Bazley's projection for a perturbed oscillator in three dimensions

(a) A particle in three dimensions has H = −∇² + V with V = V₀ + P, V₀ = r² and P = 3r⁴/5 (ħ²/2m = 1). E₀ is its lowest energy with angular momentum ℓ = 1. Bound E₀ from below using only matrix elements of 1/P.
(b) As in (a), with V₀ = 4r².

Bounds are rounded outwards (lower ones down, upper ones up). Gaps and percentages come from the rounded numbers as printed.

(a) Writing ψ = rYf(r), with Y a spherical harmonic, makes f a radial function in 5 dimensions, with ∇²f = f″ + 4f′/r and weight r⁴.

With V₀ alone the levels are eₙ = 4n + 5, so E₀ ≥ 5. As P > 0, Cauchy–Schwarz gives P ≥ Σ|φᵢ⟩(M⁻¹)ᵢⱼ⟨φⱼ| over the first few eigenfunctions, with Mᵢⱼ = (φᵢ, φⱼ/P). This leaves all other levels unmoved. Here 1/P = 5/(3r⁴). In units of ‖φ₀‖², integrals are averages over e^(−r²), with ⟨rⁿ⁺²⟩/⟨rⁿ⟩ = (n + 5)/2.

Start with φ₀ = e^(−r²/2):
  M₀₀ = ⟨5/(3r⁴)⟩ = 20/9
The lowest level moves to 5 + 9/20 = 109/20, which is under e₁ = 9 and so bounds E₀.

Add φ₁ = (1 − 2r²/5)e^(−r²/2), of energy 9 and squared norm 2/5:
  M₀₁ = ⟨5/(3r⁴) − 2/(3r²)⟩ = 20/9 − 4/9 = 16/9
  M₁₁ = ⟨5/(3r⁴) − 4/(3r²) + 4/15⟩ = 20/9 − 8/9 + 4/15 = 8/5
On this span the operator is diag(e) + M⁻¹diag(‖φ‖²) = [[181/20, −9/5], [−9/2, 45/4]]. Its characteristic equation 80E² − 1624E + 7497 = 0 has no root below 7.09, which is under e₂ = 13 and so bounds E₀.

Add φ₂ = (1 − 4r²/5 + 4r⁴/35)e^(−r²/2), of energy 13 and squared norm 8/35:
  M₀₂ = ⟨5/(3r⁴) − 4/(3r²) + 4/21⟩ = 20/9 − 8/9 + 4/21 = 32/21
  M₁₂ = ⟨5/(3r⁴) − 2/r² + 76/105 − 8r²/105⟩ = 20/9 − 4/3 + 76/105 − 4/21 = 64/45
  M₂₂ = ⟨5/(3r⁴) − 8/(3r²) + 152/105 − 32r²/105 + 16r⁴/735⟩ = 20/9 − 16/9 + 152/105 − 16/21 + 4/21 = 416/315
On this span the operator is diag(e) + M⁻¹diag(‖φ‖²) = [[41/4, −21/5, 6/5], [−21/2, 93/4, −6], [21/4, −21/2, 73/4]]. Its characteristic equation 320E³ − 16560E² + 235612E − 965361 = 0 has no root below 7.37, which is under e₃ = 17 and so bounds E₀.

Upper bound. Take f = (1 + 2r²/3)φ with φ = e^(−7r²/6). Averaging over the normalized φ², ⟨rⁿ⁺²⟩/⟨rⁿ⟩ = 3(n + 5)/14, so ⟨r²⟩ = 15/14, ⟨r⁴⟩ = 45/28, ⟨r⁶⟩ = 1215/392 and ⟨r⁸⟩ = 40095/5488. Then
  norm = ⟨4r⁴/9 + 4r²/3 + 1⟩ = 5/7 + 10/7 + 1 = 22/7
  kinetic = ⟨196r⁶/81 + 28r⁴/9 + r²⟩ = 15/2 + 5 + 15/14 = 95/7
  potential = ⟨4r⁸/15 + 56r⁶/45 + 29r⁴/15 + r²⟩ = 2673/1372 + 27/7 + 87/28 + 15/14 = 6849/686
and E₀ ≤ (95/7 + 6849/686)/(22/7) = 1469/196 < 7.495.

So 7.370 ≤ E₀ ≤ 7.495, a gap of 5.0% of the shift that P causes (2.48). Numerically (uncertified) E₀ ≈ 7.4766. On the same scale the lower bounds 5.000, 5.450, 7.090 and 7.370 miss it by 100%, 82%, 16% and 4.3%, and the upper by 0.74%.

(b) With V₀ alone the levels are eₙ = 2(4n + 5), so E₀ ≥ 10. Here 1/P = 5/(3r⁴). In units of ‖φ₀‖², integrals are averages over e^(−2r²), with ⟨rⁿ⁺²⟩/⟨rⁿ⟩ = (n + 5)/4.

Start with φ₀ = e^(−r²):
  M₀₀ = ⟨5/(3r⁴)⟩ = 80/9
The lowest level moves to 10 + 9/80 = 809/80, which is under e₁ = 18 and so bounds E₀.

Add φ₁ = (1 − 4r²/5)e^(−r²), of energy 18 and squared norm 2/5:
  M₀₁ = ⟨5/(3r⁴) − 4/(3r²)⟩ = 80/9 − 16/9 = 64/9
  M₁₁ = ⟨5/(3r⁴) − 8/(3r²) + 16/15⟩ = 80/9 − 32/9 + 16/15 = 32/5
On this span the operator is diag(e) + M⁻¹diag(‖φ‖²) = [[881/80, −9/20], [−9/8, 297/16]]. Its characteristic equation 1280E² − 37856E + 261009 = 0 has no root below 10.94, which is under e₂ = 26 and so bounds E₀.

Upper bound. Take f = (1 + r²/2)φ with φ = e^(−3r²/2). Averaging over the normalized φ², ⟨rⁿ⁺²⟩/⟨rⁿ⟩ = (n + 5)/6, so ⟨r²⟩ = 5/6, ⟨r⁴⟩ = 35/36, ⟨r⁶⟩ = 35/24 and ⟨r⁸⟩ = 385/144. Then
  norm = ⟨r⁴/4 + r² + 1⟩ = 35/144 + 5/6 + 1 = 299/144
  kinetic = ⟨9r⁶/4 + 6r⁴ + 4r²⟩ = 105/32 + 35/6 + 10/3 = 1195/96
  potential = ⟨3r⁸/20 + 8r⁶/5 + 23r⁴/5 + 4r²⟩ = 77/192 + 7/3 + 161/36 + 10/3 = 6071/576
and E₀ ≤ (1195/96 + 6071/576)/(299/144) = 13241/1196 < 11.0711.

So 10.9400 ≤ E₀ ≤ 11.0711, a gap of 12% of the shift that P causes (1.07). Numerically (uncertified) E₀ ≈ 11.06926. On the same scale the lower bounds 10.0000, 10.1125 and 10.9400 miss it by 100%, 89% and 12%, and the upper by 0.17%.